Relaxation rate of a birth–death process with inflow

A count n = 0, 1, 2, … rises by one at rate b(n) = 16 (inflow) and falls by one at rate d(n) = 0.5n(n + 4) (recombination with an excess partner). Bound the generator's gap Δ, with no cut-off on n.

Bounds are rounded outwards (lower ones down, upper ones up), and the constant B in Hardy's inequality is rounded up. Percentages come from the printed bounds.

For any observable f, the differences f(n+1) − f(n) decay under a tridiagonal matrix whose row n is −d(n), a(n) = b(n) + d(n+1), −b(n+1). Constants drop out, so its lowest level is Δ. A positive trial vector with successive ratios v(n) gives Chen's Barta-type bound Δ ≥ inf κ(n), κ = a(n) − d(n)/v(n−1) − b(n+1)v(n).
With v = 1, κ = n + 2.5, and runs 2.5, 3.5, 4.5, 5.5, 6.5, 7.5, …. Its least value is at n = 0, so Δ ≥ 5/2.

From π(n+1)/π(n) = b(n)/d(n+1), the equilibrium π runs 0.0090, 0.058, 0.154, 0.235, 0.235, 0.167, 0.089, 0.037, 0.012, 0.0034, …, with median 4. Hardy's inequality gives Δ ≥ 1/(4B), where B is the largest product of a tail's probability and the resistance Σ1/(πb) between it and the median. From the unrounded π, the largest on each side are 0.221 × 0.672 for n ≤ 2 and 0.143 × 0.641 for n ≥ 6. So Δ ≥ 1/(4 × 0.149) ≥ 1.67.

To force κ ≥ x, take p(n) = b(n+1)v(n) from the pivots p(n) = a(n) − x − b(n)d(n)/p(n−1):
n | b | d | a | p at x = 5.8, rounded down | at 5.9, up
0 | 16 | 0 | 18.5 | 12.7 | 12.6
1 | 16 | 2.5 | 22 | 13.05 | 12.93
2 | 16 | 6 | 26.5 | 13.34 | 13.18
3 | 16 | 10.5 | 32 | 13.6 | 13.36
4 | 16 | 16 | 38.5 | 13.87 | 13.44
5 | 16 | 22.5 | 46 | 14.24 | 13.32
6 | 16 | 30 | 54.5 | 14.99 | 12.57
7 | 16 | 38.5 | 64 | 17.1 | 9.095
8 | 16 | 48 | 74.5 | – | −15.84
As p(7) ≥ b(8), continue with v = 1. Then κ(8 + j) − 5.8 ≥ j + 4.7 ≥ 0, so Δ ≥ 5.8. The pivot −15.84 shows that a finite block has a level at or below 5.9, so Δ ≤ 5.9.

The same two tests, with x optimized:
pivots kept | tail v | Δ ≥ | Δ ≤ | width over the best upper bound | seconds
2 | 1 | 3.35 | 13.7 | 177% | 0.01
4 | 1 | 4.79 | 8.77 | 68% | 0.02
6 | 1 | 5.60 | 6.62 | 17% | 0.02
7 | 1 | 5.759 | 6.17 | 7.0% | 0.02
9 | 1 | 5.8388 | 5.877 | 0.65% | 0.02
11 | 1 | 5.84443 | 5.8461 | 0.029% | 0.02
13 | 1 | 5.84463 | 5.84468 | <0.001% | 0.02

So 5.84463 ≤ Δ ≤ 5.84468, a width of under 0.001% of the upper bound. Hardy reaches 29% of that bound, and v = 1 reaches 43%. The test function n has ⟨b⟩/Var n ≈ 16.0/2.64, about 1.04 times that bound (uncertified).